Covering a molecule with small reduced density matrices: 8 electrons in 7 orbitals of acrolein with its C1–C2 bond stretched to 3.30 Å

Acrolein (C₃H₄O, SMILES C=CC=O, with its heavy atoms numbered from the left), with its C1–C2 bond stretched from 1.33 to 3.30 Å. It lies in the xy plane. Bond lengths in Å: C2–C3 1.46. We keep 8 electrons in 7 localized RHF/6-31G* orbitals, and freeze the other 22. Filled in the mean field: 1 = σ(C2–C3), 2 = sp(C1), 3 = p(O), 4 = πz(C2–C3). Empty: 5 = pz(C1), 6 = p(C2), 7 = σ*(C2–C3).

H = Σ h_pq E_pq + ½ Σ (pq|rs)(E_pq E_rs − δ_qr E_ps), where E_pq = a_p†a_q + b_p†b_q, and a and b annihilate up and down electrons. Our bounds are for this finite model, defined by these rounded integrals, with h_pq = h_qp, (pq|rs) = (qp|rs) = (rs|pq) and all others zero. Repulsion integrals under 6 were replaced by their mean field. All energies are in millihartree.
h11 = −3410, h22 = −2004, h33 = −2489, h44 = −2667, h55 = −1699, h66 = −2665, h77 = −2376, h12 = 2, h13 = 55, h16 = −75, h17 = −60, h23 = −7, h26 = 110, h27 = −38, h36 = 68, h37 = −94, h45 = 13, h67 = 123
(11|11) = 711, (11|22) = 173, (11|33) = 299, (11|44) = 502, (11|55) = 145, (11|66) = 501, (11|77) = 635, (22|22) = 617, (22|33) = 113, (22|44) = 180, (22|55) = 526, (22|66) = 222, (22|77) = 165, (33|33) = 699, (33|44) = 250, (33|55) = 101, (33|66) = 241, (33|77) = 353, (44|44) = 502, (44|55) = 150, (44|66) = 489, (44|77) = 462, (55|55) = 608, (55|66) = 180, (55|77) = 139, (66|66) = 620, (66|77) = 464, (77|77) = 629
(13|13) = 7, (14|14) = 63, (16|16) = 47, (17|17) = 145, (25|25) = 63, (26|26) = 16, (36|36) = 20, (37|37) = 33, (46|46) = 26, (47|47) = 27, (67|67) = 31
(11|12) = −8, (11|13) = 6, (11|16) = 38, (11|17) = 11, (11|26) = −37, (11|27) = 11, (11|36) = −26, (11|37) = 57, (11|45) = −9, (11|67) = 15, (22|13) = 6, (22|16) = −15, (22|17) = 18, (22|26) = 59, (22|27) = −11, (22|36) = −17, (22|37) = 10, (22|45) = 6, (22|67) = −8, (33|13) = −21, (33|16) = 17, (33|17) = −49, (33|26) = −15, (33|27) = 8, (33|36) = 73, (33|37) = −82, (33|67) = −12, (44|13) = 14, (44|16) = 13, (44|17) = 67, (44|26) = −36, (44|27) = 6, (44|36) = −32, (44|37) = 37, (44|45) = −9, (44|67) = 14, (55|16) = −10, (55|17) = 12, (55|26) = 55, (55|27) = −10, (55|36) = −12, (55|37) = 8, (55|45) = 7, (66|13) = 22, (66|17) = 108, (66|23) = 8, (66|26) = −46, (66|36) = −52, (66|37) = 38, (66|45) = −8, (66|67) = 9, (77|12) = −8, (77|16) = 24, (77|17) = −28, (77|26) = −33, (77|27) = 12, (77|36) = −12, (77|37) = 47, (77|45) = −8, (77|67) = 12
(12|16) = −6, (13|16) = −8, (13|17) = 26, (13|36) = −7, (14|34) = 7, (14|47) = 24, (16|17) = −9, (16|36) = 9, (16|67) = 33, (17|26) = −10, (17|36) = −22, (25|56) = 9, (34|47) = 6, (36|37) = −20

We want to raise a lower bound on the energy E of the lowest singlet by treating small clusters of orbitals exactly. Which clusters should they be, and how much does it matter that they agree where they overlap? The variational 2-RDM (two-electron reduced density matrix) lower bound, or bootstrap, is a semidefinite program. Its unknowns are the one- and two-body moments (expectation values), and it minimizes ⟨H⟩ under conditions that the true state meets. The moments that it finds, the minimizer, need not be those of any state. They can be taken real, and averaged over spin rotations and the changes of orbitals' signs that leave H unchanged. We start with the sum rules ⟨N⟩ = 8, ⟨E_pq N⟩ = 8⟨E_pq⟩ and ⟨S²⟩ = 0, and with ⟨O†O⟩ ≥ 0 for every O that removes two electrons (the P condition), adds two (Q) or moves one (G). At each step we try several further conditions, and keep the cheapest that gains at least half as much as the best.

For orbital 1, say, α1 = a1†a1, β1 = b1†b1, α1′ = 1 − α1, n1 = E11, m1 = 2 − n1, q1 = n1 − 1, S1 is its spin, and z1 and s1 project on zero and single occupation. A configuration lists the number of electrons in each orbital. The upper bound comes from a truncated configuration-interaction (CI) trial state, here CISD (up to two electrons moved from 2121110), at −12753.973. Its main configurations, with their weights rounded down, are 2121110 82.9%, 2221100 9.0%, 2121101 5.9%, 1121111 0.59%, 0121112 0.40%, 1121120 0.26%. We build several such states with the help of full CI, which is affordable here, and pick one with a small error. Full CI also guides the search, by showing how much is left to gain. Numbers are computed in floating point unless they are called proved. Proved bounds are rounded outwards. Unproved energies and gains can be off by 1 in their last digit, as we round them so that they add up. Working uses the printed numbers, an expectation value given without working uses the unrounded moments, and a 0 may be a small number rounded.

Step 1. P, Q and G give −12762.559, which leaves a gap of 8.586. We show a few of the moments, rounded, in units of 10⁻⁴. We mostly pick ones that differ a lot from the trial state's, or that a test below depends on.
moment | meaning | trial state | minimizer
z1 | σ(C2–C3) empty | 40 | 77
q2q4 | excess electrons in sp(C1) times excess electrons in πz(C2–C3) | 1 | 324
S1·S4 | spin correlation of σ(C2–C3) and πz(C2–C3) | 19 | 35
S2·S4 | spin correlation of sp(C1) and πz(C2–C3) | −4336 | −3527
S5·S6 | spin correlation of pz(C1) and p(C2) | −4030 | −3287
E62 | an electron from sp(C1) to p(C2) | −2856 | −3162
E42² | a pair from sp(C1) to πz(C2–C3) | 0 | 58
Against the trial state, the minimizer changes the terms of H that move no electrons by +9.96. Among the others, it saves most on moving an electron from sp(C1) to p(C2) (−6.58), then a pair from σ(C2–C3) to σ*(C2–C3) (−4.75), then an electron from σ(C2–C3) to σ*(C2–C3) (−2.64).

Erdahl's T1 condition is ⟨O†O + OO†⟩ ≥ 0 for any sum O of products of three annihilators. The three-body terms cancel. T2 is like T1, but for products of a creator followed by two annihilators. The negative eigenvalues of the whole T1 matrix, over spin orbitals, add up to −5217 in those units, with most weight on products of the orbitals 255 (9%), 446 (9%), 245 (7%) and 256 (7%). Those of T2 add up to −28417, led by 4†25 (6%), 5†46 (5%), 6†25 (4%) and 2†46 (4%).

To find the numbered tests, we scan thousands of simple inequalities at the minimizer, and pick a few that it breaks, favouring short ones with a large estimated gain.

(1) An orbital that is empty or doubly occupied acts as a spin ½ (Anderson's pseudospin), which adding a pair flips. W = ¼[(n2 − 1)(n4 − 1) + (E24² + E42²)] is a product of the pseudospins of sp(C1) and πz(C2–C3). It is ¼ or −¾ if neither is singly occupied, and otherwise 0. So W ≤ ¼(1 − s4).
⟨¼(1 − s4) − W⟩ = ⟨¼ − ¼ s4 − ¼ q2q4 − ½ E42²⟩ = 2500 − ¼(9690) − ¼(324) − ½(58) = −32.5, which is impossible. The trial state gives 6.3.

(2) The spin of πz(C2–C3) can couple to σ(C2–C3) only while that holds one electron, and S1·S4 is −¾ in a singlet and ¼ in a triplet. So S1·S4 ≤ ¼ s1.
⟨¼ s1 − S1·S4⟩ = ¼(65) − 35 = −18.75, which is impossible. The trial state gives 5.3.

We can ask that a few orbitals have a positive reduced density matrix, with only the electron numbers and spins that the other orbitals can complete. Its higher moments are new unknowns, shared with any other condition on those orbitals.
A condition's cost is its number of Lagrange multipliers: one for an equation or inequality, and r(r + 1)/2 for each spin block with r rows, which makes 3724 for P, Q and G. Its least eigenvalue is that of its matrix at the current minimizer, in the moments' units, with a row for each distinct product of operators. Its gain is the rise in the bound when we add it and solve again. A density matrix has a row for each allowed state. Higher moments are chosen to make the least eigenvalue as large as possible, even where kept conditions share them.
We rank the small sets of orbitals by an estimate of their gain, and try the leading ones and a few others. Once we have kept two sets of four orbitals, we rank only sets of three, and try a set of four only if a test points to it or it was a runner-up in the last step.
condition | cost | least eigenvalue | gain
density matrix of {1,4} | 15 | −9.3 | 0.193
density matrix of {2,4} | 15 | −16 | 0.092
density matrix of {1,4,7} | 105 | −3.9 | 0.486
density matrix of {1,5,7} | 105 | −0.72 | 0.009
density matrix of {1,6,7} | 105 | −2.4 | 0.801
density matrix of {2,4,5} | 105 | −32 | 1.270
density matrix of {1,4,6,7} | 902 | −1.3 | 2.456
density matrix of {2,4,5,6} | 902 | −14 | 3.023
We keep the density matrix of {2,4,5,6}, and the gap falls to 5.563.

T2′ extends T2 by letting each of its two squares add its own single annihilators, on any of the same orbitals, to O. Braces limit O to some orbitals. Doublet or quartet limits O to that spin. An independent density matrix keeps its higher moments to itself, which matters only if it has two or more orbitals in common with another. Three-positivity is ⟨O†O⟩ ≥ 0 for every O with terms of degree one and three, with the three-body moments as new unknowns.
How much of that density matrix was needed? Each of these follows from it, and is tried in its place.
condition | cost | least eigenvalue | gain | part of its gain
T1 on {2,4,5,6} | 220 | −383 | 2.461 | 81%
quartet T2 on {2,4,5,6} | 300 | −416 | 2.283 | 76%
density matrices of {2,4,5}, {2,4,6}, {2,5,6} and {4,5,6} | 420 | −32 | 2.129 | 70%
independent density matrices of {2,4,5}, {2,4,6}, {2,5,6} and {4,5,6} | 420 | – | 2.042 | 68%
T2′ on {2,4,5,6} | 2928 | −776 | 2.578 | 85%
T1 on {2,4,5,6} plus T2′ on {2,4,5,6} | 3148 | – | 2.607 | 86%
three-positivity on {2,4,5,6} | 5732 | −429 | 2.961 | 98%

Step 2.
moment | meaning | trial state | minimizer
s4 | πz(C2–C3) singly occupied | 9973 | 9893
s5 | pz(C1) singly occupied | 9973 | 9898
z1 | σ(C2–C3) empty | 40 | 76
E71² | a pair from σ(C2–C3) to σ*(C2–C3) | −1156 | −1484
E41E74 | electrons from σ(C2–C3) to πz(C2–C3) and from πz(C2–C3) to σ*(C2–C3) | −315 | −567

(3) This tests the amplitude for moving an electron from σ(C2–C3) to σ*(C2–C3) with the T2 operators u = b1†a1b4, v = b1†a4b7 and w = a7†a1a4, writing (u,v) for ⟨u†v + vu†⟩.
(u,u) = ⟨α1β1′β4 + α1′β1β4′⟩ = ⟨½ m1 − z1 − ⅔ S1·S4⟩ = ½(221) − 76 − ⅔(35) ≈ 11.2
(v,v) = ⟨β1′α4β7 + β1α4′β7′⟩ = ⟨½ − ¼ m1 − ½ q4 − ¼ n7 + ¼ m1q4 + ¼ m1n7 + ¼ q4n7 + ⅓ S1·S4 − ⅓ S1·S7 − ⅓ S4·S7⟩ = 5000 − ¼(221) − ½(98) − ¼(776) + ¼(6) + ¼(341) + ¼(10) + ⅓(35) − ⅓(−10) − ⅓(111) = 4769
(w,w) = ⟨α1α4α7′ + α1′α4′α7⟩ = ⟨½ − ¼ m1 + ½ q4 − ¼ n7 − ¼ m1q4 + ¼ m1n7 − ¼ q4n7 + ⅓ S1·S4 − ⅓ S1·S7 − ⅓ S4·S7⟩ = 5000 − ¼(221) + ½(98) − ¼(776) − ¼(6) + ¼(341) − ¼(10) + ⅓(35) − ⅓(−10) − ⅓(111) = 4859
(u,v) = ⟨a4†b7†b4a1⟩ = ⟨⅙ E71 + ⅙ E71q4 + ⅓ E41E74⟩ = ⅙(−547) + ⅙(−11) + ⅓(−567) = −282
(u,w) = ⟨a7†b4†b1a4⟩ = ⟨⅙ E71 + ⅙ E71q4 + ⅓ E41E74⟩ = ⅙(−547) + ⅙(−11) + ⅓(−567) = −282
(v,w) = ⟨−a7†b7†b1a1⟩ = ⟨−½ E71²⟩ = −½(−1484) = 742
For O = 20u + v + w, (O,O) = 400(11.2) + 4769 + 4859 + 40(−282) + 40(−282) + 2(742) = −6968, which is impossible. The trial state gives 9387.

(4) W = S1·S2 − 3 S1·S4 vanishes unless σ(C2–C3) has an unpaired electron. If only orbital 2 has one too, W ≥ −¾, and if only 4 has, W ≥ −¾. If both have, W is −½ in the quartet and ½ ± ½√13 in the doublets. So, rounding down, W ≥ −(11/8) s1.
⟨(11/8) s1 + S1·S2 − 3 S1·S4⟩ = (11/8)(69) + (−41) − 3(35) ≈ −51, which is impossible. The trial state gives 32.

condition | cost | least eigenvalue | gain if independent | gain
density matrix of {1,2,4} | 105 | −2.3 | 0.168 | 0.168
density matrix of {1,4,6} | 105 | −3.3 | 0.411 | 0.412
density matrix of {1,4,7} | 105 | −3.8 | – | 0.515
density matrix of {1,6,7} | 105 | −3.1 | – | 0.829
density matrix of {4,5,7} | 105 | −0.76 | 0.016 | 0.017
density matrix of {1,3,6,7} | 902 | −1.0 | – | 2.207
density matrix of {1,4,6,7} | 902 | −1.2 | 2.178 | 2.185
We keep the density matrix of {1,3,6,7}, and the gap falls to 3.356.

Step 3.
moment | meaning | trial state | minimizer
s4 | πz(C2–C3) singly occupied | 9973 | 9892
s5 | pz(C1) singly occupied | 9973 | 9892
z1 | σ(C2–C3) empty | 40 | 59
S1·S4 | spin correlation of σ(C2–C3) and πz(C2–C3) | 19 | 35
E71² | a pair from σ(C2–C3) to σ*(C2–C3) | −1156 | −1384

The negative eigenvalues of T1 add up to −896, led by 147 (14%), 255 (8%), 256 (7%) and 157 (6%). Those of T2 add up to −4123, led by 2†17 (4%), 5†17 (4%), 7†27 (4%) and 7†47 (4%).

(5) W = S1·S5 − 3 S1·S4 vanishes unless σ(C2–C3) has an unpaired electron. If only orbital 5 has one too, W ≥ −¾, and if only 4 has, W ≥ −¾. If both have, W is −½ in the quartet and ½ ± ½√13 in the doublets. So, rounding down, W ≥ −(11/8) s1.
⟨(11/8) s1 + S1·S5 − 3 S1·S4⟩ = (11/8)(90) + (−61) − 3(35) ≈ −42, which is impossible. The trial state gives 32.

condition | cost | least eigenvalue | gain if independent | gain
density matrix of {1,4,5} | 105 | −1.5 | 0.072 | 0.072
density matrix of {1,4,6} | 105 | −2.6 | 0.140 | 0.143
density matrix of {1,4,7} | 105 | −3.1 | 0.312 | 0.328
density matrix of {2,5,7} | 105 | −1.8 | 0.074 | 0.080
density matrix of {3,4,7} | 105 | −0.09 | 0.000 | 0.000
density matrix of {1,4,6,7} | 902 | −0.98 | 0.863 | 1.002
We keep the density matrix of {1,4,6,7}, and the gap falls to 2.354.

Step 4.
moment | meaning | trial state | minimizer
q5 | excess electrons in pz(C1) | −26 | −71
s4 | πz(C2–C3) singly occupied | 9973 | 9920
S5·S7 | spin correlation of pz(C1) and σ*(C2–C3) | −272 | −214
E71² | a pair from σ(C2–C3) to σ*(C2–C3) | −1156 | −1340
E42E75 | electrons from sp(C1) to πz(C2–C3) and from pz(C1) to σ*(C2–C3) | −2 | 780
Against the trial state, the minimizer changes the terms of H that move no electrons by +5.13. Among the others, it saves most on moving a pair from σ(C2–C3) to σ*(C2–C3) (−2.67), then an electron from sp(C1) to p(C2) (−2.59).

(6) This tests the amplitude for moving two electrons from sp(C1) and pz(C1) to πz(C2–C3) and σ*(C2–C3) with the T2 operators u = b7†a5b5, v = b2†a4b4 and w = a2†a4a5.
(u,u) = ⟨α5β5β7′ + α5′β5′β7⟩ = ⟨½ + ½ q5 − ½ s5 − ½ q5n7⟩ = −7, which is already impossible
(v,v) = ⟨β2′α4β4 + β2α4′β4′⟩ = ⟨½ − ½ s4 − ½ q2q4⟩ = 23
(w,w) = ⟨α2′α4α5 + α2α4′α5′⟩ = ⟨¼ − ¼ q2q4 − ¼ q2q5 + ¼ q4q5 − ⅓ S2·S4 − ⅓ S2·S5 + ⅓ S4·S5⟩ = 1342
(u,v) = 0
(u,w) = ⟨−a4†b7†b5a2⟩ = ⟨−⅓ E42E75 − ⅙ E72E45⟩ = −142
(v,w) = ⟨a5†b2†b4a2⟩ = ⟨⅙ E54 + ⅙ E54q2 + ⅓ E24E52⟩ = −97
For O = 11u + 3v + w, (O,O) = 121(−7) + 9(23) + 1342 + 66(0) + 22(−142) + 6(−97) = −3004, which is impossible. The trial state gives 961.

condition | cost | least eigenvalue | gain if independent | gain
density matrix of {1,2,3} | 105 | 0.01 | 0.000 | 0.000
density matrix of {2,5,7} | 105 | −2.4 | 0.074 | 0.082
density matrix of {4,5,7} | 105 | −0.59 | 0.008 | 0.009
density matrix of {5,6,7} | 105 | −0.68 | 0.006 | 0.021
density matrix of {2,4,5,7} | 902 | −1.8 | 0.170 | 0.193
We keep the density matrix of {2,4,5,7}, and the gap falls to 2.161.

In one more step we solve with 5 conditions, but the one that we would keep narrows the gap by only 2%. We stop without it.

These four additions cost 3608. Leaving out each addition in turn would lose 1.297, 1.066, 1.002 and 0.193. For comparison, P, Q and G would leave 4.289 with the density matrices of all triples at a cost of 3675, or 2.871 with all of T1 at a cost of 6958, or 1.635 with all of T2′ at a cost of 74781.

For the conditions that we kept, the Lagrange multipliers write H as a constant plus terms with nonnegative expectation values (a sum-of-squares certificate, too long to print). Rounding them and the trial state, checking in exact arithmetic and rounding the result outwards proves −12756.135 ≤ E ≤ −12753.973.
Evaluating the certificate in the trial state shows where the remaining gap is, rounded so as to add up: 0.127 in P, 0.158 in Q, 1.217 in G, 0.143 in the density matrix of {2,4,5,6}, 0.326 in the density matrix of {1,3,6,7}, 0.123 in the density matrix of {1,4,6,7} and 0.067 in the density matrix of {2,4,5,7}. Full CI gives −12755.231, so 1.258 of the gap is the trial state's own error.